The hyperfine ground state of an organic triplet with 8 nuclei

A spin 1, S₁, has H = Σ A S₁·I (model values, MHz) with 1 × ¹³C (I = 1/2, A = 60), 1 × ¹H (I = 1/2, A = 15), 2 × ¹³C (I = 1/2, A = 2) and 4 × ¹³C (I = 1/2, A = −12). Bound the lowest energy E₀.

Bounds are rounded outwards (lower ones down, upper ones up), term by term in the sums for δ. Errors come from the printed bounds.

E₀ is at least the sum of the minima of H's parts, and for spins a ≤ b a dot product lies between −a(b+1) and ab. Nucleus by nucleus, E₀ ≥ −60×(1/2)×(1 + 1) − 15×(1/2)×(1 + 1) − 2×2×(1/2)×(1 + 1) − 4×12×1×(1/2) = −103.

Call the groups' total spins S₂ to S₅. A star of bonds has no sign problem, so by Perron–Frobenius the ground state has each at its largest size, K = 1/2 for S₂, 1/2 for S₃, 2×1/2 = 1 for S₄ and 4×1/2 = 2 for S₅. Lieb–Mattis gives its total spin, S = |1/2 + 1/2 + 1 − 2 − 1| = 1. The collinear state gives E₀ ≤ −1×(60×1/2 + 15×1/2 + 2×1 + 12×2) = −63.5, and group by group E₀ ≥ −60×(1/2)×(1 + 1) − 15×(1/2)×(1 + 1) − 2×1×(1 + 1) − 12×1×2 = −103.

Slice the couplings into nested layers, each with one coupling to a sum of spins S(…):
  45 S₁·S₂ ≥ −45×(1/2)×(1 + 1) = −45
  13 S₁·S(2,3) ≥ −13×1×(1 + 1) = −26
  2 S₁·S(2,3,4) ≥ −2×1×(2 + 1) = −6
  −12 S₁·S₅ ≥ −12×1×2 = −24
So E₀ ≥ −101.

The negative couplings give at least −24, and the positive ones can be treated another way. Split S₁ into 2 spins 1/2, and minimize each alone. For spin 1/2 and A > 0 the ground state has every group up and the central spin down, mixed with single flip-flops. Its energy is −ΣAK/2 − δ, where the secular equation reads δ = Σ A²K/(2ΣAK + 2δ − A). Here 2ΣAK = 79 and A²K = 60²×1/2 = 1800, 15²×1/2 = 112.5, 2²×1 = 4. The right side falls with δ, so upper and lower bounds alternate, starting from half the largest A:
  δ ≤ 30 gives δ ≥ 1800/79 + 112.5/124 + 4/137 ≥ 22.78 + 0.9 + 0.02 = 23.7
  δ ≥ 23.7 gives δ ≤ 1800/66.4 + 112.5/111.4 + 4/124.4 ≤ 27.11 + 1.01 + 0.04 = 28.16
  δ ≤ 28.16 gives δ ≥ 1800/75.32 + 112.5/120.32 + 4/133.32 ≥ 23.898 + 0.935 + 0.03 = 24.863
  δ ≥ 24.863 gives δ ≤ 1800/68.726 + 112.5/113.726 + 4/126.726 ≤ 26.191 + 0.99 + 0.032 = 27.213
So E₀ ≥ −24 − 2×(79/4 + 27.213) = −117.926. That does not improve on the layers.

From above, couple spins of sizes a and b to c (a ⊗ b → c), step by step. In a coupled state Sᵢ acts as gᵢS(X) (projection theorem), with g = 1 at first. Joining X to Y adds the energy G times the product S(X)·S(Y), where G = Σ A gᵢgⱼ over the bonds between them:
  Align S(3,4) to 3/2: g = 1/3 for spin 1/2 and 2/3 for spin 1.
  S₁ with S₂, 1 ⊗ 1/2 → 1/2: product (0.75 − 2 − 0.75)/2 = −1, G = 60, energy −60; g scales by (2 − 1)/0.75 = 4/3 and −1/3.
  S(1,2) with S₅, 1/2 ⊗ 2 → 5/2: product (8.75 − 0.75 − 6)/2 = 1, G = −12×(4/3) = −16, energy −16; g scales by (0.75 + 1)/8.75 = 1/5 and 4/5.
  S(1,2,5) with S(3,4), 5/2 ⊗ 3/2 → 1: product (2 − 8.75 − 3.75)/2 = −5.25, G = 15×(4/15)×(1/3) + 2×(4/15)×(2/3) = 76/45, energy −133/15.
So E₀ ≤ −60 − 16 − 133/15 = −1273/15, with S = 1.

Diagonalizing 31 states certifies −89.831 ≤ E₀ ≤ −89.830 MHz. Measured from the upper end, and relative to the 26.33 that it gains below the collinear state, the errors are 50% for nuclei, 50% for groups, 42% for layers, 107% for δ and 19% for the coupled state. At total Sᶻ = 1, ⟨Sᶻ⟩ ≈ 0.456 for S₁, −0.170 for S₂, −0.230 for S₃, −0.499 for S₄ and 1.443 for S₅.